Delsarte–Yudin bounds for 25 particles on the sphere S³ with the Hertzian repulsion max(0, 1 − r/1.4)^(5/2)

N = 25 classical particles lie on the unit sphere in ℝ⁴, and r is the chord between two. The energy E sums max(0, 1 − r/1.4)^(5/2) over all 300 pairs, and E₀ is its minimum. Particles may coincide.

Bounds are rounded outwards (lower ones down, upper ones up). Gaps and the slack on the trial come from the printed bounds, and shares of the slack are rounded so that they add up.

Write max(0, 1 − r/1.4)^(5/2) as f(t), with t = x·y = 1 − r²/2. The zonal polynomials of S³ are P₁ = t, P₂ = (4t² − 1)/3, P₃ = 2t³ − t, P₄ = (16t⁴ − 12t² + 1)/5, P₅ = (16t⁵ − 16t³ + 3t)/3, … By the addition theorem, each structure factor S_k = 1 + (2/25) Σ_pairs P_k(t) is a sum of squares. For h = Σ c_k P_k,
E = 312.5 c₀ − 12.5 h(1) + Σ_pairs (f − h) + 12.5 Σ_(k≥1) c_k S_k,
so E₀ ≥ 312.5 c₀ − 12.5 h(1) if h ≤ f and c₁, c₂, … ≥ 0. Numerically f = 0.0378 + 0.116 P₁ + 0.166 P₂ + 0.156 P₃ + 0.108 P₄ + 0.0645 P₅ + 0.0445 P₆ + 0.0373 P₇ + 0.0304 P₈ + … No coefficient with 1 ≤ k ≤ 20 is below −10⁻⁵.

Linear programs find h, and interval arithmetic proves h ≤ f. The dual optimum (uncertified) gives a particle w partners at each contact point t, and its first negative S_k shows the least degree worth trying next. Up to degree 1 nothing beats h = 0 noticeably.
degree | t (w) with w ≥ 0.01 | f(t) | lower bound | next S_k ≤ −0.002 (k ≤ 20) | seconds
2 | −1 (4.6), 0.185 (19.4) | 0, 0.002 | 0.55 | S₃ = −6.9 | 0.1
3 | −0.542 (11.1), 0.392 (12.9) | 0, 0.021 | 3.33 | S₄ = −2.8 | 0.1
4 | −1 (1.4), −0.362 (12.1), 0.46 (10.5) | 0, 0, 0.034 | 4.420 | S₅ = −1.6 | 0.1
5 | −0.873 (2.4), −0.352 (10), 0.241 (5.2), 0.539 (6.3) | 0, 0, 0.005, 0.055 | 4.7017 | S₈ = −0.75 | 0.1
8 | −1 (0.41), −0.838 (2), −0.368 (9.7), 0.222 (5.5), 0.541 (6.3) | 0, 0, 0, 0.004, 0.056 | 4.7058 | S₁₁ = −1.0 | 0.1
11 | −0.927 (1.5), −0.689 (1.2), −0.365 (9.4), 0.222 (5.6), 0.543 (6.3) | 0, 0, 0, 0.004, 0.057 | 4.7072 | S₁₇ = −0.025 | 0.1
17 | −0.928 (1.5), −0.694 (1.2), −0.362 (9.4), 0.222 (5.6), 0.542 (6.3) | 0, 0, 0, 0.004, 0.056 | 4.7072 | – | 0.1

The best of 300 descents has, numerically, 13 kinds of site, with t from −0.999 to 0.613. Its S_k start 2.0×10⁻⁵, 0.00054, 0.00034, 0.0054, 0.015, 2.8, 1.7, 0.79. Its verified energy gives 4.7072 ≤ E₀ ≤ 4.7565. Relative to the upper bound, the gap is 88% at degree 2, 30% at 3, 7.1% at 4, 1.2% at 5, 1.1% at 8, 1.0% at 11 and 1.0% at 17.

A short certificate is exactly
h = 0.033339 + 0.10056 P₁ + 0.13701 P₂ + 0.11363 P₃ + 0.05805 P₄ + 0.0148 P₅,
with h ≤ f proved on 28 subintervals. It has h(1) = 0.457389 against f(1) = 1, so E₀ ≥ 4.7010. Its slack on the trial is 0.0555. From unrounded values, the S_k supply 14.6% of that, including S₄ (7.0%) and S₅ (5.0%). The table shares out the rest, assigning the trial's pairs to the nearest local minimum of f − h.
t | P₁, P₂, P₃, P₄, P₅ | f | h | pairs | share of slack
−0.872 | −0.872, 0.681, −0.454, 0.225, −0.025 | 0 | −0.000001 | 29 | 8.1%
−0.352 | −0.352, −0.168, 0.265, −0.048, −0.148 | 0 | −0.000001 | 136 | 48.0%
0.241 | 0.241, −0.256, −0.213, 0.071, 0.171 | 0.004983 | 0.004981 | 44 | 16.3%
0.539 | 0.539, 0.054, −0.226, −0.227, −0.054 | 0.055309 | 0.055305 | 91 | 13.0%

The same h gives E₀ ≥ 0.0166695N² − 0.2286945N for every N.
N | lower | upper
23 | 3.5581 | 3.6260
24 | 4.1129 | 4.1512
25 | 4.7010 | 4.7565
26 | 5.3225 | 5.3864
27 | 5.9773 | 6.0409